Exactly solvable pieces for the spin-1/2 Heisenberg model on a planar tiling (3³; 3⁹), J = (3/4, 1)

Spins 1/2 sit on an infinite planar tiling with the polygons (3³; 3⁹) around its vertices. Its 2D cell has two sites (A, B), and A(1,0) is A shifted by (1,0) cells. Each cell's six bonds form two symmetry classes:
class 1, J₁ = 3/4: A–A(1,0), A–A(0,1), A–A(1,−1) (making a connected net)
class 2, J₂ = 1: A–B, A–B(−1,0), A–B(0,−1) (making a connected net)
H = Σ J Sᵢ·Sⱼ counts each bond once, with ħ = 1. Bound the ground-state energy per site, e.

Decimal bounds are rounded outwards (lower ones down, upper ones up). Gaps and percentages come from the printed numbers.

Let cₖ be the mean of ⟨S·S⟩ over class k. The classes have 3/2 and 3/2 bonds per site, so e = (9/8)c₁ + (3/2)c₂. An operator inequality on a small piece, averaged over its symmetry copies, constrains c₁ and c₂ in any state. Minimizing e under such constraints gives a lower bound. A piece's sites are numbered as listed, and a sum of spins shares its letter with its quantum number.

Single bonds allow −3/4 ≤ c₁, c₂ ≤ 1/4, so e ≥ −63/32, with the optimum c = (−3/4, −3/4).

Stars.
(a) On the four-arm star {A, B, A(1,0), B(−1,0), B(0,−1)}, K = S₂+S₃+S₄+S₅ and T = S₁+K give S₁·K = (1/2)T(T+1) − (1/2)K(K+1) − 3/8, with minimum −3/2 at (K, T) = (2, 3/2) (next −1 at (1, 1/2), then 0 at (0, 1/2)). Its bonds 1–3 (class 1) and 1–2, 1–4, 1–5 (class 2) give c₁ + 3c₂ ≥ −3/2, which the last optimum's −3 violates.
(b) On the nine-arm star {A, B, A(1,0), A(−1,0), A(0,1), A(0,−1), B(−1,0), B(0,−1), A(1,−1), A(−1,1)}, K = S₂+…+S₁₀ and T = S₁+K give S₁·K = (1/2)T(T+1) − (1/2)K(K+1) − 3/8, with minimum −11/4 at (K, T) = (9/2, 4) (next −9/4 at (7/2, 3), then −7/4 at (5/2, 2)). Its bonds 1–3, 1–4, 1–5, 1–6, 1–9, 1–10 (class 1) and 1–2, 1–7, 1–8 (class 2) give 6c₁ + 3c₂ ≥ −11/4, which the last optimum's −27/4 violates.
By (a) and (b), e = (3/8)(c₁ + 3c₂) + (1/8)(6c₁ + 3c₂) ≥ −9/16 − 11/32 = −29/32, now at c = (−1/4, −5/12).

Simplices.
(c) On the triangle {A, A(1,0), A(1,−1)}, T = S₁+S₂+S₃ gives S₁·S₂ + S₁·S₃ + S₂·S₃ = (1/2)T(T+1) − 9/8, with minimum −3/4 at T = 1/2 (next 3/4 at 3/2). Its three bonds of class 1 give 3c₁ ≥ −3/4, which the last optimum's −3/4 just meets.
(d) The triangle {A, B, A(0,1)} has the levels of (c). Its bonds 1–3 (class 1) and 1–2, 2–3 (class 2) give c₁ + 2c₂ ≥ −3/4, which the last optimum's −13/12 violates.
By (c) and (d), e = (1/8)(3c₁) + (3/4)(c₁ + 2c₂) ≥ −3/32 − 9/16 = −21/32, now at c = (−1/4, −1/4).

Complete multipartite pieces gain nothing, as c = (−1/4, −1/4) still satisfies all 3 inequalities kept for these pieces, which aren't listed here.

Pieces with weighted inner bonds.
(e) On the tetrahedron {B, A, A(1,0), A(0,1)}, K = S₂+S₃+S₄ and T = S₁+K give 3S₁·K + S₂·S₃ + S₂·S₄ + S₃·S₄ = (3/2)T(T+1) − K(K+1) − 9/4, with minimum −3 at (K, T) = (1/2, 0) and (3/2, 1) (next 0 at (1/2, 1), then 3 at (3/2, 2)). Its bonds 2–3, 2–4, 3–4 (class 1) and 1–2, 1–3, 1–4 (class 2), counted with their weights, give 3c₁ + 9c₂ ≥ −3, which the last optimum's −3 just meets.
(f) On the 5-site piece {A, A(1,0), A(1,−1), B, A(0,1)}, K = S₄+S₅, L = S₃+K and T = S₁+S₂+L give 2(S₁·S₂ + S₁·L + S₂·L) + 3S₄·S₅ = T(T+1) − L(L+1) + (3/2)K(K+1) − 15/4, with minimum −15/4 at (K, L, T) = (0, 1/2, 1/2) and (1, 3/2, 1/2) (next −3/4). Its bonds 1–2, 1–3, 1–5, 2–3, 2–5 (class 1) and 1–4, 2–4, 4–5 (class 2), counted with their weights, give 10c₁ + 7c₂ ≥ −15/4, which the last optimum's −17/4 violates.
By (e) and (f), e = (19/184)(3c₁ + 9c₂) + (15/184)(10c₁ + 7c₂) ≥ −57/184 − 225/736 = −453/736, now at c = (−17/92, −25/92).

Trial states give upper bounds.
Point the spins in a plane, with A at 0°, B at 75°, and turn them by 240° and 210° per cell along the two axes. Then c₁ = (1/12)cos 30° + (1/12)cos 120° + (1/12)cos 150° and c₂ = (1/12)cos 75° + (1/12)cos 135° + (1/12)cos 165°, so e ≤ −0.2236.
Put B down and A up, reversing with each step along the second axis. Then 2 of 3 and 2 of 3 bonds are antiparallel, so c = (−1/12, −1/12) and e ≤ −7/32 = −0.21875.
On each antiparallel bond of class 2, with i up and j down, now apply exp(−2iθ SˣᵢSʸⱼ), and write s = sin θ, u = cos θ. These gates commute, and a partner of spin S shortens a site's mean spin by u^(2S). Summing 2S over a site's partners gives m = 2. With g = uᵐ⁻¹, a gated bond's ⟨S·S⟩ is multiplied by gᵢgⱼ + s(gᵢ + gⱼ), and any other's by u^(2S) for each partner that its ends don't share:
  c₁ = (1/12)u² − (1/6)u⁴
  c₂ = −(1/6)u² + (1/12)u⁴ − (1/3)su
At s = 0.53, c ≈ (−0.02626, −0.22657) and e ≤ −0.3693.
Or isolate the bond {A, B}, repeated in every cell. Rotation-averaged ground states make all other bonds vanish. So e ≤ (−3/4)/2 = −3/8 = −0.375.

Each row keeps the pieces above it, except in the last column. Gaps run from the exact fractions above to the −3/8 of the product of pieces, relative to its magnitude.
pieces added | inequalities kept for these pieces (the strongest for each left side) | e ≥ | gap | e ≥ from these and single bonds
single bonds | 4 | −1.9688 | 425% | −1.9688
stars | 7 | −0.9063 | 142% | −0.9063
simplices | 3 | −0.6563 | 75% | −0.6563
complete multipartite pieces | 3 | −0.6563 | 75% | −1.4063
pieces with weighted inner bonds | 47 | −0.6155 | 64% | −0.6155
The last column also rests on:
  2c₁ + 2c₂ ≥ −2, from equal weights on the square {A, B, A(1,0), A(0,1)} (opposite corners first)
  for complete multipartite pieces, e = (3/8)c₂ + (9/16)(2c₁ + 2c₂) ≥ −9/32 − 9/8 = −45/32
Of the inequalities kept in all rows together, 53 aren't printed above, as no bound in the table needs them.

So −0.6155 ≤ e ≤ −0.3750. The product of pieces, with c = (0, −1/4), leaves slack 3/4 in (e) and 2 in (f). Multiplied by 19/184 and 15/184, that is 32% and 68% of the gap of 177/736. With e ≤ −3/8, single bonds and the lettered inequalities force −0.250 ≤ c₁ ≤ 0.200; −0.400 ≤ c₂ ≤ −0.062.

Varying J₁ alone also uses:
  15c₁ ≥ −13/4, from weights 2 (1–2, 1–3, 1–4, 1–5, 1–6, 1–7) and 1 (2–3, 4–5, 6–7) on the three-triangle windmill {A, A(1,0), A(0,1), A(−1,0), A(−1,1), A(0,−1), A(1,−1)}
The bound is then a broken line:
J₁ | optimal c | e ≥
0 to 1/3 | (1/4, −5/12) | −5/8 + (3/8)J₁
1/3 to 10/7 | (−17/92, −25/92) | −75/184 − (51/184)J₁
10/7 to 2 | (−13/60, −19/84) | −19/56 − (13/40)J₁